Boundary terms in a cluster bound for the spinless model with two repulsions on the chain at n = 1/2

Spinless fermions move on an infinite one-dimensional lattice. The bonds are of two types:
  α: j–(j+1), with t = 1, V = 3
  β (farther pairs): j–(j+2), with t = 0, V = 0.75
Each site has four bonds.

  H = Σ_bonds [−t T_ij + V q_i q_j],

with T_ij = c†_i c_j + h.c. and q_i = n_i − ½. There are n = 1/2 fermions per site, and e is the ground-state energy per site.

Take 9 consecutive sites, numbered 1 to 9. Which equalities between the means of equivalent operators raise its lower bound on e most, starting from equal weights?

Bounds are rounded outwards (lower ones down, upper ones up). Gaps and percentages come from the printed numbers.

Averaging a ground state over the lattice's symmetries keeps its energy and gives equivalent terms equal means. So if a cluster operator h has the same total coefficient, for each type of term, as one cell of H, then e = ⟨h⟩, which is at least the lowest level λ of h over all sectors of particle number. Particle–hole symmetry makes a chemical potential unnecessary. A cluster's means refer to the lowest state of h, or to a mixture if there are several. The cluster has the bonds α 12 23 34 45 56 67 78 89, β 13 24 35 46 57 68 79. Equal weights give
  h = −0.125(T_12 + T_23 + T_34 + T_45 + T_56 + T_67 + T_78 + T_89) + 0.375(q_1 q_2 + q_2 q_3 + q_3 q_4 + q_4 q_5 + q_5 q_6 + q_6 q_7 + q_7 q_8 + q_8 q_9) + (3/28)(q_1 q_3 + q_2 q_4 + q_3 q_5 + q_4 q_6 + q_5 q_7 + q_6 q_8 + q_7 q_9),
and e ≥ −1.0467. The largest sector has 126 states. Some of the means that should agree are (uncertified)
  T_12 0.858, T_23 0.416, T_34 0.690, T_45 0.562;
  q_1 q_2 −0.211, q_2 q_3 −0.095, q_3 q_4 −0.164, q_4 q_5 −0.130;
  q_1 q_3 0.057, q_2 q_4 0.034, q_3 q_5 0.053, q_4 q_6 0.035.

Upper bounds come from trial states. Uncorrelated sites, filled at random, have energy 0. A Hartree–Fock state in a doubled cell (densities that differ by up to 0.47 on equivalent sites) gives e ≤ −0.9670. Matrix-product states of bond dimension 16 and 40 give e ≤ −0.9901 and −0.9902. A gap is the distance from a lower bound to −0.9902, relative to the energy 0.9902 gained over the uncorrelated sites.

If operators F and G are equivalent in the lattice, a multiple of F − G may be added to h, and the best one forces ⟨F⟩ = ⟨G⟩. Below, operators are averaged over the permutations generated by (1 9)(2 8)(3 7)(4 6). For the five types of operator whose means disagree most, among simple ones on up to three orbitals, imposing just the most violated relation gives
  T_12 − T_23, with mean 0.442: e ≥ −1.0215;
  T_25 − T_14, with mean 0.120: e ≥ −1.0438;
  q_2 q_3 − q_1 q_2, with mean 0.116: e ≥ −1.0209;
  q_4 T_13 − q_5 T_24, with mean 0.049: e ≥ −1.0431;
  T_16 − T_27, with mean 0.039: e ≥ −1.0464.
Each step below makes such trials and keeps the best, reoptimizing all coefficients.
step | F | G | ⟨F⟩, ⟨G⟩ before | both after | lower bound | its rise as a share of the starting gap
1 | q_2 q_3 | q_1 q_2 | −0.095, −0.211 | −0.156 | −1.0209 | 46%
2 | T_12 | T_34 | 0.660, 0.567 | 0.621 | −1.0154 | 10%
3 | T_36 | T_14 | −0.139, −0.285 | −0.191 | −1.0107 | 8.3%
4 | q_1 q_3 | q_4 q_6 | 0.066, 0.042 | 0.055 | −1.0096 | 1.9%
5 | q_5 T_24 | q_4 T_57 | 0.081, 0.063 | 0.071 | −1.0088 | 1.4%
6 | q_1 T_24 | q_3 T_46 | 0.081, 0.067 | 0.072 | −1.0082 | 1.1%
7 | q_2 T_13 | q_5 T_46 | −0.128, −0.134 | −0.131 | −1.0080 | 0.4%
8 | q_1 T_28 | q_2 T_39 | 0.055, 0.050 | 0.053 | −1.0080 | 0%
9 | q_5 T_37 | q_3 T_15 | −0.019, −0.023 | −0.021 | −1.0079 | 0.2%
10 | T_16 | T_27 | 0.154, 0.150 | 0.151 | −1.0079 | 0%

Steps 3, 5, 6, 7, 8, 9 and 10 bring in operators that h did not contain. Rounded to three decimals, the final certificate adds to h
  0.312(q_2 q_3 − q_1 q_2) + 0.164(T_12 − T_34) + 0.043(T_36 − T_14) + 0.143(q_1 q_3 − q_4 q_6) + 0.136(q_5 T_24 − q_4 T_57) + 0.081(q_1 T_24 − q_3 T_46) + 0.073(q_2 T_13 − q_5 T_46) + 0.023(q_1 T_28 − q_2 T_39) + 0.014(q_5 T_37 − q_3 T_15) + 0.002(T_16 − T_27).
With 0, 1, 2, … fermions the lowest levels are about 0.94, 0.12, −0.65, −0.93, −1.008, −1.008, −0.93, −0.65, 0.12, 0.94. The proved minimum gives e ≥ −1.0079.

Optimizing the weights of H's terms imposes 9 relations and gives −1.0079. Whole families add to that:
family | more relations | lower bound | share of that gap closed
+ q_k T_ij | 36 | −1.0078 | 0.6%
+ the families on up to two orbitals together | 9 | −1.0078 | 0.6%
+ the families on up to three orbitals together | 45 | −1.0078 | 0.6%
The single family's largest mismatch at the optimized weights is q_1 T_35 −0.030 against q_5 T_13 −0.032.
The families q_i q_j and T_ij, with nine relations in all, gain next to nothing alone and have no row. The last row took 0.3 s from a warm start, and the ten chosen relations reach 99.7% of its gain over their starting point.

The gap 0.0176 of the best bound splits among the terms of H by the difference of their uncertified means:
term | coefficient per site | mean in the bound | in the best trial state | part of the gap
T_ij on α bonds | −1 | 0.61116 | 0.59839 | 0.0128
q_i q_j on α bonds | 3 | −0.14507 | −0.14306 | 0.0060
q_i q_j on β bonds | 0.75 | 0.05148 | 0.04973 | −0.0013
These approximate parts add up to 0.0175.

Result: −1.0078 ≤ e ≤ −0.9902, a gap of 1.8%. The lower bound comes from adding the family q_k T_ij, by a separate certificate that is not shown. The best mean-field energy found, −0.9670, is too high by 0.0232 to 0.0408.